Building the Kantorovich potential of four electrons on 8 sites of a simple cubic lattice

A finite lattice model has four electrons, at most one per site. The sites are A (1,1,0), B (0,0,1), C (0,1,1), D (1,1,1), E (0,2,1), F (1,2,1), G (1,3,1), H (0,0,2). The Coulomb pair energy 60/r is rounded to w = 60, 42, 35, 30, 27, 24, 19, 18 at squared distances r² = 1, 2, 3, 4, 5, 6, 10, 11. The mean occupations are ρ = A 0.9, B 0.3, C 0.3, D 0.6, E 0.4, F 0.4, G 0.8, H 0.3. A plan is a mixture of configurations (lists of occupied sites) with these means, and V is the least mean repulsion of any plan. No quantum state with these occupations has less.

The pair energies are
   B  C  D  E  F  G  H
A 35 42 60 35 42 27 24
B    60 42 30 27 19 60
C       60 60 42 27 42
D          42 60 30 35
E             60 42 27
F                60 24
G                   18

Given any potential u on the sites, call a configuration's repulsion minus its sum of u its net energy. If c is the lowest of the 70 net energies, averaging gives V ≥ c + Σ u_i ρ_i. Start from the Hartree potential Σ_{j≠i} w_ij ρ_j, rounded: u = A 119, B 131, C 167, D 160, E 149, F 174, G 102, H 108. The lowest is BDEF, with c = 261 − 131 − 160 − 149 − 174 = −353, so V ≥ −353 + 535.7 = 182.7.

If every lowest configuration has at most k electrons in a set S, but ρ(S) > k, raising u on S by δ gains δ(ρ(S) − k), until a fuller configuration ties. Each step scans many sets for an S with a large gain. It lists the configurations that are lowest, then one that ties with them soonest and its present net energy.
1. S = ADG has ρ = 2.3 but gets 1 from BDEF. BDEG has 2 there, at 205 − 131 − 160 − 149 − 102 = −337, so δ = 16. Now u = (135, 131, 167, 176, 149, 174, 118, 108), c = −369, V ≥ 203.5.
2. S = AG has ρ = 1.7 but gets at most 1 from BDEF, BDEG. ACFG has 2 there, at 240 − 135 − 167 − 174 − 118 = −354, so δ = 15. Now u = (150, 131, 167, 176, 149, 174, 133, 108), c = −384, V ≥ 214.
3. S = ADEFGH has ρ = 3.4 but gets 3 from ACFG, BDEG. ADGH has 4 there, at 194 − 150 − 176 − 133 − 108 = −373, so δ = 11. Now u = (161, 131, 167, 187, 160, 185, 144, 119), c = −417, V ≥ 218.4.
4. S = AB has ρ = 1.2 but gets 1 from ACFG, ADGH, BDEG. ABFG has 2 there, at 210 − 161 − 131 − 185 − 144 = −411, so δ = 6. Now u = (167, 137, 167, 187, 160, 185, 144, 119), c = −423, V ≥ 219.6.
5. S = AE has ρ = 1.3 but gets 1 from ABFG, ACFG, ADGH, BDEG. ADEG has 2 there, at 236 − 167 − 187 − 160 − 144 = −422, so δ = 1. Now u = (168, 137, 167, 187, 161, 185, 144, 119), c = −424, V ≥ 219.9.
6. S = ABCEH has ρ = 2.2 but gets 2 from ABFG, ACFG, ADEG, ADGH, BDEG. ACFH has 3 there, at 216 − 168 − 167 − 185 − 119 = −423, so δ = 1. Now u = (169, 138, 168, 187, 162, 185, 144, 120), c = −426, V ≥ 220.1.
7. S = ABCD has ρ = 2.1 but gets 2 from ABFG, ACFG, ACFH, ADEG, ADGH, BDEG. ABDG has 3 there, at 213 − 169 − 138 − 187 − 144 = −425, so δ = 1. Now u = (170, 139, 169, 188, 162, 185, 144, 120), c = −428, V ≥ 220.2.

The lowest configurations can now be mixed into ρ, and such a plan attains the bound:
probability | configuration | repulsion | sum of u
0.3 | ADEG | 60 + 35 + 27 + 42 + 30 + 42 = 236 | 664
0.2 | ACFH | 42 + 42 + 24 + 42 + 42 + 24 = 216 | 644
0.1 | ABDG | 35 + 60 + 27 + 42 + 19 + 30 = 213 | 641
0.1 | ABFG | 35 + 42 + 27 + 27 + 19 + 60 = 210 | 638
0.1 | ACFG | 42 + 42 + 27 + 42 + 27 + 60 = 240 | 668
0.1 | ADGH | 60 + 27 + 24 + 30 + 35 + 18 = 194 | 622
0.1 | BDEG | 42 + 30 + 19 + 42 + 30 + 42 = 205 | 633
Hence V = 0.3·236 + 0.2·216 + 0.1·213 + 0.1·210 + 0.1·240 + 0.1·194 + 0.1·205 = 220.2, which is 47.55 below the mean field, Σ_{i<j} w_ij ρ_i ρ_j = 267.75. Relative to that 47.55, the gap was 79% initially, 13% after step 2, 1.3% after step 4 and 0.21% after step 6.